The critical coupling of a confined well in four dimensions

A particle in four dimensions is kept in r < 1, with ∂ψ/∂n = −2ψ at r = 1. It has H = p² − λv, with ħ = 1 and v = (1 − r)². Enclose the coupling λ₁ above which it has a negative level.

Bounds are rounded outwards (lower ones down, upper ones up), and β is rounded up. Gaps and percentages come from the rounded numbers as printed.

The lowest state f is radial. Here ∇²f = f″ + 3f′/r, with weight r³. The wall sets f′(1) = −2f(1). Let G invert f ↦ −∇²f; here Grⁿ = ((n + 4)/2 − rⁿ⁺²)/((n + 2)(n + 4)). Then 1/λ₁ is the top eigenvalue of the positive Birman–Schwinger operator K = Gv. The trace of K is (Gv)(0) = 1/4 − 1/3 + 1/8 = 1/24, so λ₁ ≥ 24.

For f > 0 and g = Kf, −∇²g = vf, so Barta's inequality and the Rayleigh quotient of g give inf f/g ≤ λ₁ ≤ ∫vfg/∫vg². Integrals use ∫rⁿ = 1/(n + 4) with the weight.

With f = 1, vf = 1 − 2r + r² and g = (1/120)h, where h = 5 − 15r² + 16r³ − 5r⁴.
  (5 − 15r² + 16r³ − 5r⁴)(f/g − 24) = 360r² − 384r³ + 120r⁴ = 120r²(r − 8/5)² + 264r²/5 ≥ 0
  ∫vfh = 5/4 − 2 − 5/3 + 46/7 − 13/2 + 26/9 − 1/2 = 11/252
  ∫vh² = 25/4 − 10 − 125/6 + 460/7 − 295/8 − 670/9 + 1541/10 − 132 + 751/12 − 210/13 + 25/14 = 593/4680
So λ₁ ≥ 24 and λ₁ ≤ 120·(11/252)/(593/4680) = 171600/4151 < 41.4.

By the trace, K's other eigenvalues are at most 1/24 − 4151/171600 ≤ 0.018 = β. This f has ∫vf² = 1/4 − 2/5 + 1/6 = 1/60, and Temple's inequality for K gives λ₁ ≥ (∫vfg − β∫vf²)/(∫vg² − β∫vfg) = (11/30240 − 0.018·(1/60))/(593/67392000 − 0.018·(11/30240)) = 150384/5311 > 28.3.

So 28.3 ≤ λ₁ ≤ 41.4, a gap of 33% of λ₁ itself. Numerically (uncertified) λ₁ ≈ 40.22. On the same scale the lower bounds 24.0, 24.0 and 28.3 miss it by 40%, 40% and 30%, and the upper by 2.9%.